A moment hierarchy for Ni₈Cr₄ as a square prism with all its sides capped

Sites 1…8 are Ni²⁺ (s = 1); sites 9, 10, 11, 12 are Cr³⁺ (s = 3/2). H = Σ J Sᵢ·Sⱼ over 28 bonds (model values, cm⁻¹):
J = 20 on 1–9, 1–12, 2–9, 2–10, 3–10, 3–11, 4–11, 4–12, 5–9, 5–12, 6–9, 6–10, 7–10, 7–11, 8–11, 8–12
J = 10 on 1–2, 1–4, 2–3, 3–4, 5–6, 5–8, 6–7, 7–8
J = −8 on 1–5, 2–6, 3–7, 4–8
It has 1,679,616 states and 16 site symmetries. Enclose its ground-state energy E₀.

Bounds are rounded outwards (lower ones down, upper ones up). Gaps and percentages come from the printed bounds.

Luttinger–Tisza. As a matrix, J + diag(μ) ⪰ 0 for μ = 42.8 on {1…8} and 58.4 on {9,10,11,12}. Then H + ½Σ μSᵢ² is a sum of squares, and E₀ ≥ −½Σ μ s(s+1) = −½(8×42.8×2 + 4×58.4×3.75) ≥ −780.40. With s² instead, unentangled states have ⟨H⟩ ≥ −434.00.

Or split H into solvable pieces and their symmetry images, and add up the minima. S(A) sums the spins on the sites A:
  10 S₉·S(1,2,5,6) ≥ −10×(3/2)×(4 + 1) = −75; likewise S₁₀·S(2,3,6,7), S₁₁·S(3,4,7,8) and S₁₂·S(1,4,5,8)
  5 S(1,2,9)² ≥ 5×(1/2)×(3/2) = 3.75 [8 images]
  −8 S₁·S₅ ≥ −8×1×1 = −8; likewise S₂·S₆, S₃·S₇ and S₄·S₈
Pairs in several pieces get their full J: 2×10 = 20 on 1–9 (and pairs equivalent by symmetry). Subtract the squares' s(s+1) terms, 40×3.75 + 80×2 = 310. So E₀ ≥ −4×75 + 8×3.75 − 4×8 − 310 = −612. Luttinger–Tisza's optimum would make 10 S₉·S(1,2,5,6) ≈ −110, below its minimum.

From above, couple spins of sizes a and b to c (a ⊗ b → c), step by step. In a coupled state Sᵢ acts as gᵢS(A) (projection theorem), with g = 1 at first. Joining A to B adds the energy K times the product S(A)·S(B), where K = Σ J gᵢgⱼ over the bonds between them:
  Align S(1,4,5,8) to 4: g = 1/4, inner bonds 2×10×1 − 2×8×1 = 4.
  Align S(2,3,6,7) to 4: g = 1/4, inner bonds 2×10×1 − 2×8×1 = 4.
  Align S(9,11) to 3: g = 1/2.
  S(1,4,5,8) with S₁₂, 4 ⊗ 3/2 → 5/2: product (8.75 − 20 − 3.75)/2 = −7.5, K = 4×20×(1/4) = 20, energy −150; g scales by (20 − 7.5)/8.75 = 10/7 and −3/7.
  S(2,3,6,7) with S₁₀, 4 ⊗ 3/2 → 5/2: product (8.75 − 20 − 3.75)/2 = −7.5, K = 4×20×(1/4) = 20, energy −150; g scales by (20 − 7.5)/8.75 = 10/7 and −3/7.
  S(1,4,5,8,12) with S(2,3,6,7,10), 5/2 ⊗ 5/2 → 5: product (30 − 8.75 − 8.75)/2 = 6.25, K = 4×10×(5/14)×(5/14) = 250/49, energy 3125/98; g scales by 1/2 and 1/2.
  S(1…8,10,12) with S(9,11), 5 ⊗ 3 → 2: product (6 − 30 − 12)/2 = −18, K = 8×20×(5/28)×(1/2) = 100/7, energy −1800/7.
So E₀ ≤ 2×4 − 2×150 + 3125/98 − 1800/7 = −50691/98, with S = 2.

Matrix-product states of spin 2 keeping 10, 30 and 100 multiplets (0.8 s) certify E₀ ≤ −542.30, −543.75 and −543.76. From below, minimize ⟨H⟩ over moments that obey ⟨O†O⟩ ≥ 0 for O in a growing span of operators, and two commutator conditions that any ground state meets. Quadratics are Sᵢ·Sⱼ, Sᵢ×Sⱼ and the symmetric traceless tensors SᵢᵃSⱼᵇ (also with i = j). Gaps are relative to the best trial energy, −543.76:
  the identity and the 12 spins, which is Luttinger–Tisza with the best μ (9 moments, <0.1 s): E₀ ≥ −780.36, gap 44%
  + quadratics on the 28 bonds (110 moments, 0.1 s): E₀ ≥ −551.00, gap 1.3%
  + quadratics on 60 pairs within distance 2 (189 moments, 0.3 s): E₀ ≥ −547.51, gap 0.69%
  + quadratics on all 66 pairs (189 moments, 0.3 s): E₀ ≥ −547.18, gap 0.63%
  + ⟨[H, Sᵢ·Sⱼ×Sₖ]⟩ = 0 (189 moments, 0.3 s): E₀ ≥ −546.92, gap 0.58%
  + ⟨[O†, [H, O]]⟩ ≥ 0 (189 moments, 1 s): E₀ ≥ −546.50, gap 0.50%
  + Sᵢ(Sⱼ·Sₖ) and Sᵢ·Sⱼ×Sₖ on connected sites (1727 moments, 8 s): E₀ ≥ −544.07, gap 0.057%
So −45.340 ≤ E₀/12 ≤ −45.313. Entanglement gains at least −434 + 543.76 = 109.76 cm⁻¹, and the enclosure's width, 0.31, is 0.28% of that.

The quadratics gain 233.18 in reaching −547.18. That bound falls to −566.49 (8% of the gain lost) without Sᵢ·Sⱼ, falls to −652.61 (45% of the gain lost) without Sᵢ×Sⱼ and falls to −547.22 (under 1% of the gain lost) without the tensors.

Uncertified mean ⟨Sᵢ·Sⱼ⟩ in the last relaxation (trial state in brackets), for 64 of the 66 pairs:
  distance 1: 0.85 (0.85) on 8 pairs like 1–2, 1.00 (1.00) on 4 pairs like 1–5, −1.81 (−1.81) on 16 pairs like 1–9
  distance 2: 0.72 (0.72) on 4 pairs like 1–3, 0.85 (0.86) on 8 pairs like 1–6, −1.07 (−1.07) on 16 pairs like 1–10, 1.82 (1.83) on 4 pairs like 9–10
  distance 3: 0.72 (0.72) on 4 pairs like 1–7
The pieces' gap of 13% arises as the trial state's unrounded correlations give 10 S₉·S(1,2,5,6) ≈ −72.5 against −75 and 5 S(1,2,9)² ≈ 11.0 against 3.75. Any other piece is within 0.01 of its minimum.

With ⟨H⟩ at most the trial energy, quadratics and commutators certify that in any ground state ⟨Sᵢ·Sⱼ⟩, averaged over the 4 pairs like 1–5, is in [0.94, 1], out of [−2, 1]. Likewise 4.4 ≤ S(S+1) ≤ 6.7, so the total spin is 2.